Exactly solvable pieces for the spin-1/2 Heisenberg model on a bond-depleted triangular lattice, J = (1, 1, 1)

Spins 1/2 sit on an infinite triangular lattice with 1/9 of its bonds removed. Its 2D cell has three sites (A, B1, B2), and B2(−1,0) is B2 shifted by (−1,0) cells. Each cell's eight bonds form three symmetry classes:
class 1, J₁ = 1: A–B1, A–B2(−1,0) (making three-site paths)
class 2, J₂ = 1: A–B1(−1,0), A–B1(−1,1), A–B2, A–B2(0,−1) (making one-dimensional strands)
class 3, J₃ = 1: B1–B2, B1–B2(0,−1) (making chains)
H = Σ J Sᵢ·Sⱼ counts each bond once, with ħ = 1. Bound the ground-state energy per site, e.

Decimal bounds are rounded outwards (lower ones down, upper ones up). Gaps and percentages come from the printed numbers.

Let cₖ be the mean of ⟨S·S⟩ over class k. The classes have 2/3, 4/3 and 2/3 bonds per site, so e = (2/3)c₁ + (4/3)c₂ + (2/3)c₃. An operator inequality on a small piece, averaged over its symmetry copies, constrains c₁, c₂ and c₃ in any state. Minimizing e under such constraints gives a lower bound. A piece's sites are numbered as listed, and a sum of spins shares its letter with its quantum number.

Single bonds allow −3/4 ≤ c₁, c₂, c₃ ≤ 1/4, so e ≥ −2, with the optimum c = (−3/4, −3/4, −3/4).

Stars.
(a) On the five-arm star {B1, A, B2, A(1,0), B2(0,−1), A(1,−1)}, K = S₂+…+S₆ and T = S₁+K give S₁·K = (1/2)T(T+1) − (1/2)K(K+1) − 3/8, with minimum −7/4 at (K, T) = (5/2, 2) (next −5/4 at (3/2, 1), then −3/4 at (1/2, 0)). Its bonds 1–2 (class 1), 1–4, 1–6 (class 2) and 1–3, 1–5 (class 3) give c₁ + 2c₂ + 2c₃ ≥ −7/4, which the last optimum's −15/4 violates.
(b) On the six-arm star {A, B1, B2, B1(−1,0), B2(−1,0), B2(0,−1), B1(−1,1)}, K = S₂+…+S₇ and T = S₁+K give S₁·K = (1/2)T(T+1) − (1/2)K(K+1) − 3/8, with minimum −2 at (K, T) = (3, 5/2) (next −3/2 at (2, 3/2), then −1 at (1, 1/2)). Its bonds 1–2, 1–5 (class 1) and 1–3, 1–4, 1–6, 1–7 (class 2) give 2c₁ + 4c₂ ≥ −2, which the last optimum's −9/2 violates.
By (a) and (b), e = (1/3)(c₁ + 2c₂ + 2c₃) + (1/6)(2c₁ + 4c₂) ≥ −7/12 − 1/3 = −11/12, now at c = (−1/4, −3/8, −3/8).

Simplices.
(c) On the triangle {A, B1, B2}, T = S₁+S₂+S₃ gives S₁·S₂ + S₁·S₃ + S₂·S₃ = (1/2)T(T+1) − 9/8, with minimum −3/4 at T = 1/2 (next 3/4 at 3/2). Its bonds 1–2 (class 1), 1–3 (class 2) and 2–3 (class 3) give c₁ + c₂ + c₃ ≥ −3/4, which the last optimum's −1 violates.
The new optimum also rests on a piece of an earlier kind.
(d) On the four-arm star {A, B2, B1(−1,0), B2(0,−1), B1(−1,1)}, K = S₂+S₃+S₄+S₅ and T = S₁+K give S₁·K = (1/2)T(T+1) − (1/2)K(K+1) − 3/8, with minimum −3/2 at (K, T) = (2, 3/2) (next −1 at (1, 1/2), then 0 at (0, 1/2)). Its four bonds of class 2 give 4c₂ ≥ −3/2, which the last optimum's −3/2 just meets.
By (d) and (c), e = (1/6)(4c₂) + (2/3)(c₁ + c₂ + c₃) ≥ −1/4 − 1/2 = −3/4, now at c = (−1/4, −3/8, −1/8).

Complete multipartite pieces gain nothing, as c = (−1/4, −3/8, −1/8) still satisfies all 3 inequalities kept for these pieces, which aren't listed here.

Pieces with weighted inner bonds.
(e) On the bow tie {B1, B2, A(1,0), B2(0,−1), A(1,−1)}, K = S₂+S₃, L = S₄+S₅, M = K+L and T = S₁+M give 2S₁·M + S₄·S₅ + S₂·S₃ = T(T+1) − M(M+1) + (1/2)L(L+1) + (1/2)K(K+1) − 9/4, with minimum −5/2 at (K, L, M, T) = (0, 1, 1, 1/2) and (1, 1, 2, 3/2) (next −3/2 at (0, 0, 0, 1/2) and (1, 1, 1, 1/2)), up to swapping like groups of sites. Its bonds 2–3, 4–5 (class 1), 1–3, 1–5 (class 2) and 1–2, 1–4 (class 3), counted with their weights, give 2c₁ + 4c₂ + 4c₃ ≥ −5/2, which the last optimum's −5/2 just meets.
(f) On the 7-site piece {A, B1, B2, B2(0,−1), B2(−1,0), B1(−1,0), B1(−1,1)}, K = S₃+S₄, L = S₂+K, M = S₆+S₇, N = S₅+M, P = L+N and T = S₁+P give 3S₁·P + S₅·M + S₂·K = (3/2)T(T+1) − (3/2)P(P+1) + (1/2)N(N+1) − (1/2)M(M+1) + (1/2)L(L+1) − (1/2)K(K+1) − 15/8, with minimum −5 at (K, L, M, N, P, T) = (1, 1/2, 1, 1/2, 1, 1/2), (1, 1/2, 1, 3/2, 2, 3/2) and (1, 3/2, 1, 3/2, 3, 5/2) (next −4 at (0, 1/2, 1, 1/2, 1, 1/2) and (0, 1/2, 1, 3/2, 2, 3/2)), up to swapping like groups of sites. Its bonds 1–2, 1–5 (class 1), 1–3, 1–4, 1–6, 1–7 (class 2) and 2–3, 2–4, 5–6, 5–7 (class 3), counted with their weights, give 6c₁ + 12c₂ + 4c₃ ≥ −5, which the last optimum's −13/2 violates.
By (e) and (f), e = (1/12)(2c₁ + 4c₂ + 4c₃) + (1/12)(6c₁ + 12c₂ + 4c₃) ≥ −5/24 − 5/12 = −5/8, now at c = (1/8, −3/8, −5/16).

Trial states give upper bounds.
Point the spins in a plane, with A at 0°, B1 at 105°, B2 at 210°, and turn them by 315° and 0° per cell along the two axes. Then c₁ = (1/4)cos 105°, c₂ = (1/4)cos 150° and c₃ = (1/4)cos 105°, so e ≤ −0.3749.
Put B1 and B2 down and A up in every cell. Then 2 of 2, 4 of 4 and 0 of 2 bonds are antiparallel, so c = (−1/4, −1/4, 1/4) and e ≤ −1/3 < −0.3333.
On each antiparallel bond, with i up and j down, now apply exp(−2iθ SˣᵢSʸⱼ), and write s = sin θ, u = cos θ. These gates commute, and a partner of spin S shortens a site's mean spin by u^(2S). Summing 2S over a site's partners gives m = 6 (A) and 3 (B1, B2). With g = uᵐ⁻¹, a gated bond's ⟨S·S⟩ is multiplied by gᵢgⱼ + s(gᵢ + gⱼ), and any other's by u^(2S) for each partner that its ends don't share:
  c₁ = −(1/4)u⁷ − (1/4)su² − (1/4)su⁵
  c₂ = −(1/4)u⁷ − (1/4)su² − (1/4)su⁵
  c₃ = (1/4)u²
At s = 0.26, c ≈ (−0.31085, −0.31085, 0.23310) and e ≤ −0.4663.
Or isolate the square {A, A(0,1), B2, B1(−1,1)} and the bond {B1, B2(0,−1)}, repeated by (1,0) and (1,−2). Rotation-averaged ground states make all other bonds vanish. On {A, A(0,1), B2, B1(−1,1)}, K = S₁+S₂, L = S₃+S₄ and T = K+L give K·L = (1/2)T(T+1) − (1/2)L(L+1) − (1/2)K(K+1), with minimum −2 at (K, L, T) = (1, 1, 0). So e ≤ (−2 − 3/4)/6 = −11/24 < −0.4583.

Each row keeps the pieces above it, except in the last column. Gaps run from the exact fractions above to the −0.4663 of the gated state, relative to its magnitude.
pieces added | inequalities kept for these pieces (the strongest for each left side) | e ≥ | gap | e ≥ from these and single bonds
single bonds | 6 | −2.0000 | 329% | −2.0000
stars | 16 | −0.9167 | 97% | −0.9167
simplices | 1 | −0.7500 | 61% | −1.0000
complete multipartite pieces | 3 | −0.7500 | 61% | −1.3334
pieces with weighted inner bonds | 49 | −0.6250 | 34% | −0.6250
The last column also rests on:
  2c₂ + 2c₃ ≥ −2, from equal weights on the square {A, B1, B2, B2(0,−1)} (opposite corners first)
  2c₁ + 2c₂ ≥ −2, from equal weights on the square {A, A(1,0), B1, B2} (opposite corners first)
  for simplices, e = (2/3)c₂ + (2/3)(c₁ + c₂ + c₃) ≥ −1/2 − 1/2 = −1
  for complete multipartite pieces, e = (1/3)(2c₂ + 2c₃) + (1/3)(2c₁ + 2c₂) ≥ −2/3 − 2/3 = −4/3
Of the inequalities kept in all rows together, 61 aren't printed above, as no bound in the table needs them.

So −0.6250 ≤ e ≤ −0.4663. The gated state leaves slack 1.5673 in (e) and 0.3371 in (f). Multiplied by 1/12 and 1/12, that is 82% and 18% of the gap of 0.1587. With e ≤ −0.4663, single bonds and the lettered inequalities force −0.375 ≤ c₂ ≤ 0.051; c₃ ≥ −0.551.

Varying J₃ alone needs no new inequality. The bound is then a broken line:
J₃ | optimal c | e ≥
0 to 2/3 | (−1/4, −3/8, 1/4) | −2/3 + (1/6)J₃
2/3 to 2 | (1/8, −3/8, −5/16) | −5/12 − (5/24)J₃